Partition function of an Ising spin glass on a random graph

Spins σ = ±1 on sites a to i have H = −ΣJσσ′ over 16 bonds.
J = 1: ac, ah, bc, bd, cf, de, ei, hi
J = −1: bg, ci, ef, eg
J = 3: dh, fg
J = −3: be, gh
Bound ln Z at kT = 3.

Bounds are rounded outwards (lower ones down, upper ones up), and the gaps between them come from the printed numbers.

As a trial state, keep only the tree ah, bc, be, dh, ef, ei, fg, gh. Correlations multiply along it, with t₁ = tanh(1/3) = 0.3215 and t₃ = tanh(1) = 0.7616, so the other bonds' J⟨σσ⟩ are: ac via hgfeb, −t₁³t₃³; bd via efgh, −t₁t₃⁴; bg via ef, −t₁t₃²; cf via be, t₁²t₃; ci via be, t₁²t₃; de via hgf, t₁t₃³; eg via f, t₁t₃; hi via gfe, t₁²t₃². Gibbs–Bogoliubov adds (t₁t₃ + 2t₁²t₃ − t₁t₃² + t₁²t₃² + t₁t₃³ − t₁t₃⁴ − t₁³t₃³)/T to 9 ln 2 + 4 ln cosh(1/3) + 4 ln cosh(1), so ln Z ≥ 8.289. Retuning the tree's correlations gives 8.357, with ef moving most, to −0.59.

If a random tree contains each bond with probability ρ, then H is the mean of tree models with couplings J/ρ, and convexity bounds ln Z from above. With the two trees
ah, bc, be, dh, ef, eg, ei, gh
ac, bd, bg, cf, ci, de, fg, hi
equally likely, ln Z ≤ 9 ln 2 + 6 ln cosh(2/3) + 2 ln cosh(2) ≤ 10.134. Weighting all spanning trees by Π|J| makes ρ = |J| times the effective resistance: it runs from about 0.28 on eg to about 0.74 on dh. The unrounded values give 9.909.

Any n sites can hold Σρ ≤ n − 1, and within that limit the best ρ evens out |J|/ρ. Taking the densest part each time, and then contracting it, gives the bonds among b, d, e, f, g, h, with Σ|J| = 17 for five tree bonds; then bc, cf, ci, ei, hi, with Σ|J| = 5 for two tree bonds; then ac, ah, with Σ|J| = 2 for one tree bond. So ln Z ≤ 9 ln 2 + 5 ln cosh(17/15) + 2 ln cosh(5/6) + ln cosh(2/3) ≤ 9.767, whatever the signs.

Splitting Z by the relative signs of some spins merges them into one, which feels the sum of their fields. Each line bounds one branch's ln Z with its own best ρ, after any constant ΣJσσ′/T among the merged spins.
b = e: field c + 2d − f − 2g + i; −1 + 8 ln 2 + 4 ln cosh(7/6) + 2 ln cosh(5/6) + ln cosh(2/3) ≤ 7.6434
b = −e: field c + f − i; 1 + 8 ln 2 + 3 ln cosh(1) + 4 ln cosh(2/3) ≤ 8.6765
b = e = c: field a + 2d − 2g; −2/3 + 7 ln 2 + 3 ln cosh(10/9) + ln cosh(1) + ln cosh(2/3) + ln cosh(1/3) ≤ 6.444
b = e = −c: field −a + 2d − 2f − 2g + 2i; −4/3 + 7 ln 2 + 4 ln cosh(5/4) + ln cosh(1) + ln cosh(2/3) ≤ 6.703
b = −e = c: field a + 2f − 2i; 4/3 + 7 ln 2 + 3 ln cosh(1) + 2 ln cosh(5/6) + ln cosh(2/3) ≤ 8.321
b = −e = −c: field −a; 2/3 + 7 ln 2 + 3 ln cosh(1) + 3 ln cosh(1/3) ≤ 6.984
b = e = c = h: field 2a + 5d − 5g + i; −2/3 + 6 ln 2 + 2 ln cosh(5/3) + ln cosh(1) + ln cosh(2/3) + ln cosh(1/3) ≤ 6.206
b = e = c = −h: field −d + g − i; −2/3 + 6 ln 2 + ln cosh(1) + 3 ln cosh(1/3) ≤ 4.090
b = e = −c = h: field 5d − 2f − 5g + 3i; −4/3 + 6 ln 2 + 3 ln cosh(5/3) + ln cosh(1) ≤ 6.286
b = e = −c = −h: field −2a − d − 2f + g + i; −4/3 + 6 ln 2 + 2 ln cosh(1) + ln cosh(2/3) + 2 ln cosh(1/3) ≤ 4.010
b = −e = c = h: field 2a + 3d + 2f − 3g − i; 4/3 + 6 ln 2 + 2 ln cosh(4/3) + ln cosh(1) + ln cosh(2/3) + ln cosh(1/3) ≤ 7.603
b = −e = c = −h: field −3d + 2f + 3g − 3i; 4/3 + 6 ln 2 + 2 ln cosh(4/3) + 2 ln cosh(1) ≤ 7.775
b = −e = −c = h: field 3d − 3g + i; 2/3 + 6 ln 2 + 3 ln cosh(1) + ln cosh(1/3) ≤ 6.182
b = −e = −c = −h: field −2a − 3d + 3g − i; 2/3 + 6 ln 2 + 3 ln cosh(1) + ln cosh(2/3) + ln cosh(1/3) ≤ 6.389
The table sums Z over these branches and those of further splits, giving each its own retuned tree for the lower bound. The spins are picked greedily for the upper bound, in an untimed search. Gaps are relative to ln Z − 9 ln 2, which by enumeration is 2.358.
spins merged | ln Z ≥ | ln Z ≤ | gap | time
be | 8.448 | 8.981 | 23% | 0.09 s
bec | 8.540 | 8.800 | 11% | 0.1 s
bech | 8.576 | 8.797 | 9.4% | 0.1 s
bechf | 8.595 | 8.596 | 0.042% | 0.03 s

Of three rings of 3 bonds, bde and beg are frustrated; of eleven rings of 4 bonds, acih, bcfg and befg are frustrated. Enumeration gives the levels −18 (×4), −14 (×10), −12 (×22), −10 (×14), … and ln Z = 8.596. Bethe's choice ρ = 1 gives 8.628, which the bounds already show to be too high. At other temperatures, without branching, ln Z is bounded as follows.
T | tree ≥ | exact | reweighted ≤
12 | 6.37 | 6.40 | 6.50
6 | 6.79 | 6.88 | 7.23
3/2 | 13.52 | 13.65 | 16.89
3/4 | 25.39 | 25.40 | 32.71